Charge transfer with four strictly correlated electrons on 9 sites of a face-centred cubic lattice

A finite lattice model has four electrons, at most one per site. With coordinates in units of 1/√2, the sites are A (3,0,0), B (0,1,0), C (2,1,0), D (4,1,0), E (1,2,0), F (2,0,1), G (1,1,1), H (3,1,1), J (2,2,1). The softened Coulomb pair energy 120/√(r² + 1) is rounded to w = 85, 69, 60, 54, 49, 40 at squared distances r² = 1, 2, 3, 4, 5, 8. For 0 ≤ x ≤ 0.6 the mean occupations are ρ = A 0.2 + x, B 0.5, C 0.5, D 0.2, E 1 − x, F 0.2 + x, G 0.6 − x, H 0.3, J 0.5. A plan is a mixture of configurations (lists of occupied sites) with these means, and V(x) is the least mean repulsion of any plan.

The pair energies are
   B  C  D  E  F  G  H  J
A 49 85 85 54 85 60 85 60
B    69 40 85 60 85 49 60
C       69 85 85 85 85 85
D          49 60 49 85 60
E             60 85 60 85
F                85 85 69
G                   69 85
H                      85

Lower bounds. For a potential u on the sites, let c be the least of repulsion minus summed u over the 126 configurations. Averaging over a plan gives V(x) ≥ c + Σ u_i ρ_i(x), a line of slope u_A + u_F − u_E − u_G. Each u below is optimal at the stated x, and a configuration that attains c is in brackets.
1. At x = 0, u = (21, 61, 97, 0, 97, 47, 97, 47, 83) has c = 393 − 262 = 131 (ABEJ) and Σuρ = 303.4 − 126x, so V ≥ 434.4 − 126x.
2. At x = 0.6, u = (55, 0, 86, 14, 30, 63, 47, 66, 50) has c = 422 − 207 = 215 (ABCH) and Σuρ = 172.4 + 41x, so V ≥ 387.4 + 41x.
3. Lines 1 and 2 cross at x ≈ 0.28, where u = (30, 30, 84, 0, 69, 50, 64, 45, 59) has c = 408 − 203 = 205 (ABCJ) and Σuρ = 223.4 − 53x, so V ≥ 428.4 − 53x.
4. Lines 1 and 3 cross at x ≈ 0.08, where u = (32, 53, 92, 0, 83, 58, 89, 47, 67) has c = 393 − 235 = 158 (ABEJ) and Σuρ = 274.5 − 82x, so V ≥ 432.5 − 82x.
5. Lines 2 and 3 cross at x ≈ 0.44, where u = (34, 18, 79, 0, 48, 54, 52, 52, 50) has c = 408 − 181 = 227 (ABCJ) and Σuρ = 185.9 − 12x, so V ≥ 412.9 − 12x.
6. Lines 1 and 4 cross at x ≈ 0.04, where u = (21, 55, 91, 0, 85, 47, 91, 47, 77) has c = 393 − 238 = 155 (ABEJ) and Σuρ = 278.8 − 108x, so V ≥ 433.8 − 108x.
7. Lines 3 and 4 cross at x ≈ 0.14, where u = (32, 34, 88, 0, 75, 54, 70, 47, 63) has c = 393 − 204 = 189 (ABEJ) and Σuρ = 240.8 − 59x, so V ≥ 429.8 − 59x.
8. Lines 3 and 5 cross at x ≈ 0.38, where u = (34, 25, 79, 0, 55, 54, 59, 45, 50) has c = 408 − 188 = 220 (ABCJ) and Σuρ = 198.5 − 26x, so V ≥ 418.5 − 26x.
9. Lines 2 and 5 cross at x ≈ 0.48, where u = (39, 2, 72, 0, 32, 47, 33, 52, 38) has c = 422 − 165 = 257 (ABCH) and Σuρ = 140.6 + 21x, so V ≥ 397.6 + 21x.
10. Lines 4 and 7 cross at x ≈ 0.12, where u = (32, 42, 92, 0, 83, 58, 78, 47, 67) has c = 393 − 224 = 169 (ABEJ) and Σuρ = 262.4 − 71x, so V ≥ 431.4 − 71x.
11. Lines 5 and 9 cross at x ≈ 0.46, where u = (34, 15, 76, 0, 45, 51, 46, 52, 47) has c = 408 − 172 = 236 (ABCJ) and Σuρ = 174.2 − 6x, so V ≥ 410.2 − 6x.
12. Lines 2 and 9 cross at x = 0.51, where u = (53, 0, 86, 12, 30, 61, 47, 64, 50) has c = 422 − 203 = 219 (ABCH) and Σuρ = 170.6 + 37x, so V ≥ 389.6 + 37x.

Upper bounds. At both ends, and wherever the highest line changes, a plan attains it:
x = 0: 0.2 BEFJ + 0.2 CDEG + 0.2 CEGH + 0.1 ABEJ + 0.1 AEGJ + 0.1 BCEJ + 0.1 BEGH costs 0.2·419 + 0.2·422 + 0.2·469 + 0.1·393 + 0.1·429 + 0.1·469 + 0.1·433 = 434.4.
Lines 1 and 6, x = 0.6/18 = 1/30: 4/15 CEGH + 7/30 BEFJ + 0.2 ABEJ + 0.2 CDEG + 1/30 AEGJ + 1/30 BCGJ + 1/30 BEGH costs (4/15)·469 + (7/30)·419 + 0.2·393 + 0.2·422 + (1/30)·429 + (1/30)·469 + (1/30)·433 = 430.2.
Lines 6 and 4, x = 1.3/26 = 0.05: 0.3 CEGH + 0.25 BEFJ + 0.2 ABEJ + 0.2 CDEG + 0.05 ABGJ costs 0.3·469 + 0.25·419 + 0.2·393 + 0.2·422 + 0.05·399 = 428.4.
Lines 4 and 10, x = 1.1/11 = 0.1: 0.3 ABEJ + 0.3 CEGH + 0.1 BCFJ + 0.1 BEFJ + 0.1 CDEG + 0.1 DEFG costs 0.3·393 + 0.3·469 + 0.1·428 + 0.1·419 + 0.1·422 + 0.1·388 = 424.3.
Lines 10 and 7, x = 1.6/12 = 2/15: 1/3 ABEJ + 4/15 CEGH + 1/6 DEFG + 2/15 BCFJ + 1/30 BCEH + 1/30 CDEG + 1/30 CEFJ costs (1/3)·393 + (4/15)·469 + (1/6)·388 + (2/15)·428 + (1/30)·433 + (1/30)·422 + (1/30)·469 = 6329/15.
Lines 7 and 3, x = 1.4/6 = 7/30: 7/30 BCFJ + 1/6 AEGH + 2/15 ABEJ + 2/15 AEFJ + 2/15 BCEH + 2/15 CDEG + 1/15 DEFG costs (7/30)·428 + (1/6)·413 + (2/15)·393 + (2/15)·413 + (2/15)·433 + (2/15)·422 + (1/15)·388 = 12481/30.
Lines 3 and 8, x = 9.9/27 = 11/30: 7/30 AEGH + 0.2 ABCJ + 1/6 BCFJ + 2/15 AEFJ + 2/15 CDEF + 1/15 BDEF + 1/15 BEFH costs (7/30)·413 + 0.2·408 + (1/6)·428 + (2/15)·413 + (2/15)·408 + (1/15)·354 + (1/15)·399 = 12269/30.
Lines 8 and 5, x = 5.6/14 = 0.4: 0.2 ABCJ + 0.2 AEGH + 0.2 CDEF + 0.1 ABFJ + 0.1 AEFJ + 0.1 BCFJ + 0.1 BEFH costs 0.2·408 + 0.2·413 + 0.2·408 + 0.1·383 + 0.1·413 + 0.1·428 + 0.1·399 = 408.1.
Lines 5 and 11, x = 2.7/6 = 0.45: 0.25 ABFJ + 0.2 ABCJ + 0.2 CDEF + 0.15 AEGH + 0.1 CEFH + 0.05 AEFJ + 0.05 BEFH costs 0.25·383 + 0.2·408 + 0.2·408 + 0.15·413 + 0.1·460 + 0.05·413 + 0.05·399 = 407.5.
Lines 11 and 9, x = 12.6/27 = 7/15: 0.3 ABFJ + 0.2 CDEF + 1/6 ABCJ + 2/15 AEGH + 2/15 CEFH + 1/30 ABEH + 1/30 AEFJ costs 0.3·383 + 0.2·408 + (1/6)·408 + (2/15)·413 + (2/15)·460 + (1/30)·382 + (1/30)·413 = 407.4.
Lines 9 and 12, x = 8/16 = 0.5: 0.3 ABFJ + 0.2 CDEF + 0.1 ABCH + 0.1 ABCJ + 0.1 AEFJ + 0.1 AEGH + 0.1 CEFH costs 0.3·383 + 0.2·408 + 0.1·422 + 0.1·408 + 0.1·413 + 0.1·413 + 0.1·460 = 408.1.
Lines 12 and 2, x = 2.2/4 = 0.55: 0.3 ABFJ + 0.2 ABCH + 0.2 AEFJ + 0.2 CDEF + 0.05 ACGH + 0.05 CEFH costs 0.3·383 + 0.2·422 + 0.2·413 + 0.2·408 + 0.05·469 + 0.05·460 = 409.95.
x = 0.6: 0.3 ABFJ + 0.2 ABCH + 0.2 CDEF + 0.1 ACFJ + 0.1 AEFH + 0.1 AEFJ costs 0.3·383 + 0.2·422 + 0.2·408 + 0.1·469 + 0.1·429 + 0.1·413 = 412.
Mixing neighbouring plans attains it in between, so V is exact throughout. Its greatest sag below its end-to-end chord is 11.74, and relative to that the largest gap was 124% with 2 lines, 20% with 3 or 4, 4.9% with 5 to 8, 1.6% with 9 and 1.4% with 10 or 11.

At a kink two potentials are optimal, so their difference stops a combination of counts n from fluctuating:
x | slope | in every optimal plan
1/30 | −126 → −108 | n(ADFH) − n(E) = 0
0.05 | −108 → −82 | 13n(AF) + 3n(C) + 2n(DH) − 8n(J) = 5, and also n(ACF) = 1
0.1 | −82 → −71 | n(BG) = 1
2/15 | −71 → −59 | 2n(ADH) + n(CFJ) = 3
7/30 | −59 → −53 | 2n(D) + n(AH) − n(EG) = 0
11/30 | −53 → −26 | 9n(AF) + 5n(DH) − 4n(J) − 9n(E) = 5
0.4 | −26 → −12 | n(H) − n(BEG) = −1
0.45 | −12 → −6 | n(ADH) − n(G) = 1
7/15 | −6 → 21 | 18n(A) + 13n(DH) + 9n(CF) + 4n(J) = 31
0.5 | 21 → 37 | 8n(BE) + n(DHJ) = 9
0.55 | 37 → 41 | n(ADFH) = 2
For any bias b between −53 and −26, V(x) − bx is least at x = 11/30.